A bound from hypervirial identities for a quartic potential on the half-line

(a) A particle on the half-line x > 0, with ψ(0) = 0, has H = −d²/dx² + V with V = x⁴/2 + 4x³ + x²/4 (ħ²/2m = 1). E₀ is its lowest energy. Bound E₀ from below using only the relations between the moments of an eigenstate.
(b) As in (a), with V = x⁴ + 4x³ + x²/4.
(c) As in (a), with V = 9x⁴ + 4x³ + x²/4.

Bounds are rounded outwards (lower ones down, upper ones up). Gaps and percentages come from the rounded numbers as printed.

(a) Writing ψ = xf(x) makes f a radial function in 3 dimensions, with ∇²f = f″ + 2f′/x and weight x².

In an eigenstate the commutator of H with xⁿ⁺¹ d/dx averages to zero. Eliminating f′² by the equation of motion leaves E⟨xⁿ⟩ = ⟨xⁿV + xⁿ⁺¹V′/(2n + 2)⟩ − (n(n − 1)/4)⟨xⁿ⁻²⟩. A combination of these reads E⟨w⟩ = ⟨wU⟩, and if its weight w(x) is positive then E ≥ inf U.

Here
  n = 1: E⟨x⟩ = ⟨x⁵ + 7x⁴ + 3x³/8⟩
  n = 2: E⟨x²⟩ = ⟨5x⁶/6 + 6x⁵ + x⁴/3 − 1/2⟩
  n = 3: E⟨x³⟩ = ⟨3x⁷/4 + 11x⁶/2 + 5x⁵/16 − 3x/2⟩
The weight w = x³ − 39x²/20 + x = x(x − 1)² + x²/20 gives wU = 3x⁷/4 + 31x⁶/8 − 831x⁵/80 + 127x⁴/20 + 3x³/8 − 3x/2 + 39/40, and
  x(20x² − 39x + 20)(U − 23/8) = 15x⁷ + 155x⁶/2 − 831x⁵/4 + 127x⁴ − 50x³ + 897x²/8 − 175x/2 + 39/2 = (x − 1/2)²[(x − 1)²(15x³ + 245x²/2 + 111x + 78) + 6x² + 7x] + 3x⁴/8 + 9x³/4 ≥ 0
so E₀ ≥ 23/8 = 2.875.

Upper bound. The mean energy of any trial state is at least E₀. The state f = e^(−a²x²/2) has ⟨xⁿ⁺²⟩/⟨xⁿ⟩ = (n + 3)/(2a²) and ⟨x⟩ = 2/(√π·a), and kinetic energy 3a²/2. So ⟨H⟩ = 3a²/2 + 15/(8a⁴) + 16/(√π·a³) + 3/(8a²), which has a minimum near a = 1.61, and a = 5/3 gives E₀ ≤ 25/6 + 243/1000 + 432/(125√π) + 27/200 < 6.495.

So 2.875 ≤ E₀ ≤ 6.495, a gap of 56% of the zero-point energy. Numerically (uncertified) E₀ ≈ 6.4492. On the same scale the lower bound misses it by 55%, and the upper by 0.71%.

(b) Here
  n = 1: E⟨x⟩ = ⟨2x⁵ + 7x⁴ + 3x³/8⟩
  n = 2: E⟨x²⟩ = ⟨5x⁶/3 + 6x⁵ + x⁴/3 − 1/2⟩
  n = 3: E⟨x³⟩ = ⟨3x⁷/2 + 11x⁶/2 + 5x⁵/16 − 3x/2⟩
The weight w = x³ − 19x²/10 + 19x/20 = x(x − 19/20)² + 19x/400 gives wU = 3x⁷/2 + 7x⁶/3 − 147x⁵/16 + 361x⁴/60 + 57x³/160 − 3x/2 + 19/20, and
  x(20x² − 38x + 19)(U − 5345/1824) = 30x⁷ + 140x⁶/3 − 735x⁵/4 + 361x⁴/3 − 5869x³/114 + 5345x²/48 − 8225x/96 + 19 = (x − 1/2)²[(x − 1)²(30x³ + 410x²/3 + 2719x/24 + 76) + 371x³/24 + x²/2] + 2239x³/912 ≥ 0
so E₀ ≥ 5345/1824 > 2.93.

Upper bound. The state f = e^(−a²x²/2) has ⟨xⁿ⁺²⟩/⟨xⁿ⟩ = (n + 3)/(2a²) and ⟨x⟩ = 2/(√π·a), and kinetic energy 3a²/2. So ⟨H⟩ = 3a²/2 + 15/(4a⁴) + 16/(√π·a³) + 3/(8a²), which has a minimum near a = 1.66, and a = 5/3 gives E₀ ≤ 25/6 + 243/500 + 432/(125√π) + 27/200 < 6.74.

So 2.93 ≤ E₀ ≤ 6.74, a gap of 57% of the zero-point energy. Numerically (uncertified) E₀ ≈ 6.705. On the same scale the lower bound misses it by 56%, and the upper by 0.52%.

(c) Here
  n = 1: E⟨x⟩ = ⟨18x⁵ + 7x⁴ + 3x³/8⟩
  n = 2: E⟨x²⟩ = ⟨15x⁶ + 6x⁵ + x⁴/3 − 1/2⟩
  n = 3: E⟨x³⟩ = ⟨27x⁷/2 + 11x⁶/2 + 5x⁵/16 − 3x/2⟩
The weight w = x³ − 25x²/16 + 5x/8 = x(x − 25/32)² + 15x/1024 gives wU = 27x⁷/2 − 287x⁶/16 + 35x⁵/16 + 185x⁴/48 + 15x³/64 − 3x/2 + 25/32, and
  x(16x² − 25x + 10)(U − 169/48) = 216x⁷ − 287x⁶ + 35x⁵ + 185x⁴/3 − 631x³/12 + 4225x²/48 − 1421x/24 + 25/2 = (x − 1/2)²[(x − 3/4)²(216x³ + 253x² + 4448x/27 + 800/9) + 88x³/27 + 767x²/144] + 23x/24 ≥ 0
so E₀ ≥ 169/48 > 3.52.

Upper bound. The state f = e^(−a²x²/2) has ⟨xⁿ⁺²⟩/⟨xⁿ⟩ = (n + 3)/(2a²) and ⟨x⟩ = 2/(√π·a), and kinetic energy 3a²/2. So ⟨H⟩ = 3a²/2 + 135/(4a⁴) + 16/(√π·a³) + 3/(8a²), which has a minimum near a = 2.00, and a = 2 gives E₀ ≤ 6 + 135/64 + 2/√π + 3/32 = 525/64 + 2/√π < 9.34.

So 3.52 ≤ E₀ ≤ 9.34, a gap of 63% of the zero-point energy. Numerically (uncertified) E₀ ≈ 9.249. On the same scale the lower bound misses it by 62%, and the upper by 0.98%.